Bounding H² instead of H: six Pauli strings on four qubits

Each site has a spin ½ with Pauli matrices X, Y, Z, and a string is a product of these. Enclose the lowest eigenvalue E₀ of
  (a) H = 2X₂ − Y₁Z₄ − X₂X₃ − 2Y₂Z₄ − 2Y₃Z₄ + X₁Z₃Y₄
  (b) H = −2X₂ + 3Y₁Z₄ − X₂X₃ − Y₂Z₄ + Y₃Z₄ + X₁Z₃Y₄
  (c) H = 3X₂ + Y₁Z₄ − 2X₂X₃ + 3Y₂Z₄ − 3Y₃Z₄ + 4X₁Z₃Y₄

Bounds are rounded outwards (lower ones down, upper ones up). Percentages come from the rounded numbers as printed.

(a) A sum Σ aP of mutually anticommuting strings squares to Σ a², so it is at least −√(Σ a²). Splitting the terms into such groups,
  2X₂ − 2Y₂Z₄ ≥ −√(4 + 4) = −2√2
  −X₂X₃ − 2Y₃Z₄ ≥ −√(1 + 4) = −√5
  −Y₁Z₄ + X₁Z₃Y₄ ≥ −2 (term by term)
and E₀ ≥ −2 − 2√2 − √5 ≥ −7.0645.

In H², only commuting pairs leave cross terms:
  2(2X₂)(−Y₁Z₄) = −4Y₁X₂Z₄
  2(2X₂)(−X₂X₃) = −4X₃
  2(2X₂)(−2Y₃Z₄) = −8X₂Y₃Z₄
  2(2X₂)(X₁Z₃Y₄) = 4X₁X₂Z₃Y₄
  2(−Y₁Z₄)(−X₂X₃) = 2Y₁X₂X₃Z₄
  2(−Y₁Z₄)(−2Y₂Z₄) = 4Y₁Y₂
  2(−Y₁Z₄)(−2Y₃Z₄) = 4Y₁Y₃
  2(−Y₁Z₄)(X₁Z₃Y₄) = 2Z₁Z₃X₄
  2(−2Y₂Z₄)(−2Y₃Z₄) = 8Y₂Y₃
  2(−2Y₃Z₄)(X₁Z₃Y₄) = −4X₁X₃X₄
So H² = 15 − 4Y₁X₂Z₄ − 4X₃ − 8X₂Y₃Z₄ + 4X₁X₂Z₃Y₄ + 2Y₁X₂X₃Z₄ + 4Y₁Y₂ + 4Y₁Y₃ + 2Z₁Z₃X₄ + 8Y₂Y₃ − 4X₁X₃X₄.

Grouping again,
  4Y₁Y₂ − 4X₁X₃X₄ ≤ √(16 + 16) = 4√2
  −4X₃ + 8Y₂Y₃ − 8X₂Y₃Z₄ ≤ √(16 + 64 + 64) = 12
  2Y₁X₂X₃Z₄ + 4X₁X₂Z₃Y₄ ≤ √(4 + 16) = 2√5
  4Y₁Y₃ + 2Z₁Z₃X₄ − 4Y₁X₂Z₄ ≤ 10 (term by term)
Thus H² ≤ 37 + 4√2 + 2√5 and E₀ ≥ −6.8651.

For an upper bound, start from the state with X₂ = X₁Z₃Y₄ = −1, Y₁Z₄ = Y₃Z₄ = 1. With c = cos θ and s = sin θ, U = exp(iθG/2) has U†PU = cP + i·sPG if P anticommutes with G. Apply U in turn for
  G = Z₂Z₄, c₁ = 4/5, s₁ = 3/5
  G = X₂Z₃Z₄, c₂ = 24/25, s₂ = 7/25
Only products of the fixed strings have nonzero means in the starting state, so ⟨X₂⟩ = −c₁ = −4/5, ⟨Y₁Z₄⟩ = 1, ⟨X₂X₃⟩ = s₂ = 7/25, ⟨Y₂Z₄⟩ = s₁c₂ = 72/125, ⟨Y₃Z₄⟩ = c₂ = 24/25, ⟨X₁Z₃Y₄⟩ = −c₁c₂ = −96/125. This gives ⟨H⟩ = 2·(−4/5) − 1 − 7/25 − 2·(72/125) − 2·(24/25) − 96/125 = −6.72.

Hence −6.8651 ≤ E₀ ≤ −6.72, a gap of 2.2% of the trial energy's depth below the spectrum's mean (at 0). Numerically (uncertified) E₀ ≈ −6.7417, so the lower bound has 85% of the slack.

(b) Grouping the terms,
  −2X₂ − Y₂Z₄ ≥ −√(4 + 1) = −√5
  −X₂X₃ + Y₃Z₄ ≥ −√(1 + 1) = −√2
  3Y₁Z₄ + X₁Z₃Y₄ ≥ −4 (term by term)
and E₀ ≥ −4 − √2 − √5 ≥ −7.6503.

The cross terms are
  2(−2X₂)(3Y₁Z₄) = −12Y₁X₂Z₄
  2(−2X₂)(−X₂X₃) = 4X₃
  2(−2X₂)(Y₃Z₄) = −4X₂Y₃Z₄
  2(−2X₂)(X₁Z₃Y₄) = −4X₁X₂Z₃Y₄
  2(3Y₁Z₄)(−X₂X₃) = −6Y₁X₂X₃Z₄
  2(3Y₁Z₄)(−Y₂Z₄) = −6Y₁Y₂
  2(3Y₁Z₄)(Y₃Z₄) = 6Y₁Y₃
  2(3Y₁Z₄)(X₁Z₃Y₄) = −6Z₁Z₃X₄
  2(−Y₂Z₄)(Y₃Z₄) = −2Y₂Y₃
  2(Y₃Z₄)(X₁Z₃Y₄) = 2X₁X₃X₄
So H² = 17 − 12Y₁X₂Z₄ + 4X₃ − 4X₂Y₃Z₄ − 4X₁X₂Z₃Y₄ − 6Y₁X₂X₃Z₄ − 6Y₁Y₂ + 6Y₁Y₃ − 6Z₁Z₃X₄ − 2Y₂Y₃ + 2X₁X₃X₄.

Grouping again,
  −6Y₁Y₂ − 12Y₁X₂Z₄ ≤ √(36 + 144) = 6√5
  4X₃ − 2Y₂Y₃ − 6Z₁Z₃X₄ ≤ √(16 + 4 + 36) = 2√14
  6Y₁Y₃ − 6Y₁X₂X₃Z₄ ≤ √(36 + 36) = 6√2
  2X₁X₃X₄ − 4X₂Y₃Z₄ − 4X₁X₂Z₃Y₄ ≤ 10 (term by term)
Thus H² ≤ 27 + 6√2 + 6√5 + 2√14 and E₀ ≥ −7.509.

For an upper bound, start from the state with X₂ = 1, Y₁Z₄ = Y₃Z₄ = X₁Z₃Y₄ = −1. Apply U in turn for
  G = X₂Z₃Z₄, c₁ = 15/17, s₁ = −8/17
  G = Z₂Z₄, c₂ = 24/25, s₂ = −7/25
Then ⟨X₂⟩ = c₂ = 24/25, ⟨Y₁Z₄⟩ = −1, ⟨X₂X₃⟩ = −s₁c₂ = 192/425, ⟨Y₂Z₄⟩ = −s₂ = 7/25, ⟨Y₃Z₄⟩ = −c₁ = −15/17, ⟨X₁Z₃Y₄⟩ = −c₁c₂ = −72/85. This gives ⟨H⟩ = −2·(24/25) + 3·(−1) − 192/425 − 7/25 − 15/17 − 72/85 = −3137/425 ≤ −7.3811.

Hence −7.509 ≤ E₀ ≤ −7.3811, a gap of 1.7% of the trial energy's depth below the spectrum's mean (at 0). Numerically E₀ ≈ −7.3855, so the lower bound has 97% of the slack.

(c) Grouping the terms,
  −2X₂X₃ + 3Y₂Z₄ + 4X₁Z₃Y₄ ≥ −√(4 + 9 + 16) = −√29
  3X₂ + Y₁Z₄ − 3Y₃Z₄ ≥ −7 (term by term)
and E₀ ≥ −7 − √29 ≥ −12.3852.

The cross terms are
  2(3X₂)(Y₁Z₄) = 6Y₁X₂Z₄
  2(3X₂)(−2X₂X₃) = −12X₃
  2(3X₂)(−3Y₃Z₄) = −18X₂Y₃Z₄
  2(3X₂)(4X₁Z₃Y₄) = 24X₁X₂Z₃Y₄
  2(Y₁Z₄)(−2X₂X₃) = −4Y₁X₂X₃Z₄
  2(Y₁Z₄)(3Y₂Z₄) = 6Y₁Y₂
  2(Y₁Z₄)(−3Y₃Z₄) = −6Y₁Y₃
  2(Y₁Z₄)(4X₁Z₃Y₄) = −8Z₁Z₃X₄
  2(3Y₂Z₄)(−3Y₃Z₄) = −18Y₂Y₃
  2(−3Y₃Z₄)(4X₁Z₃Y₄) = −24X₁X₃X₄
So H² = 48 + 6Y₁X₂Z₄ − 12X₃ − 18X₂Y₃Z₄ + 24X₁X₂Z₃Y₄ − 4Y₁X₂X₃Z₄ + 6Y₁Y₂ − 6Y₁Y₃ − 8Z₁Z₃X₄ − 18Y₂Y₃ − 24X₁X₃X₄.

Grouping again,
  6Y₁Y₂ − 4Y₁X₂X₃Z₄ − 18X₂Y₃Z₄ ≤ √(36 + 16 + 324) = 2√94
  −12X₃ + 24X₁X₂Z₃Y₄ ≤ √(144 + 576) = 12√5
  −18Y₂Y₃ − 24X₁X₃X₄ ≤ √(324 + 576) = 30
  −6Y₁Y₃ − 8Z₁Z₃X₄ + 6Y₁X₂Z₄ ≤ 20 (term by term)
Thus H² ≤ 98 + 12√5 + 2√94 and E₀ ≥ −12.0094.

For an upper bound, start from the state with X₂ = Y₁Z₄ = X₁Z₃Y₄ = −1, Y₃Z₄ = 1. Apply U in turn for
  G = Z₂Z₄, c₁ = 12/13, s₁ = −5/13
  G = X₁X₂Y₃Y₄, c₂ = 24/25, s₂ = 7/25
Then ⟨X₂⟩ = −c₁ = −12/13, ⟨Y₁Z₄⟩ = −1, ⟨X₂X₃⟩ = c₁s₂ = 84/325, ⟨Y₂Z₄⟩ = s₁ = −5/13, ⟨Y₃Z₄⟩ = c₂ = 24/25, ⟨X₁Z₃Y₄⟩ = −c₁c₂ = −288/325. This gives ⟨H⟩ = 3·(−12/13) − 1 − 2·(84/325) + 3·(−5/13) − 3·(24/25) + 4·(−288/325) = −3856/325 ≤ −11.8646.

Hence −12.0094 ≤ E₀ ≤ −11.8646, a gap of 1.2% of the trial energy's depth below the spectrum's mean (at 0). Numerically E₀ ≈ −11.8740, so the lower bound has 94% of the slack.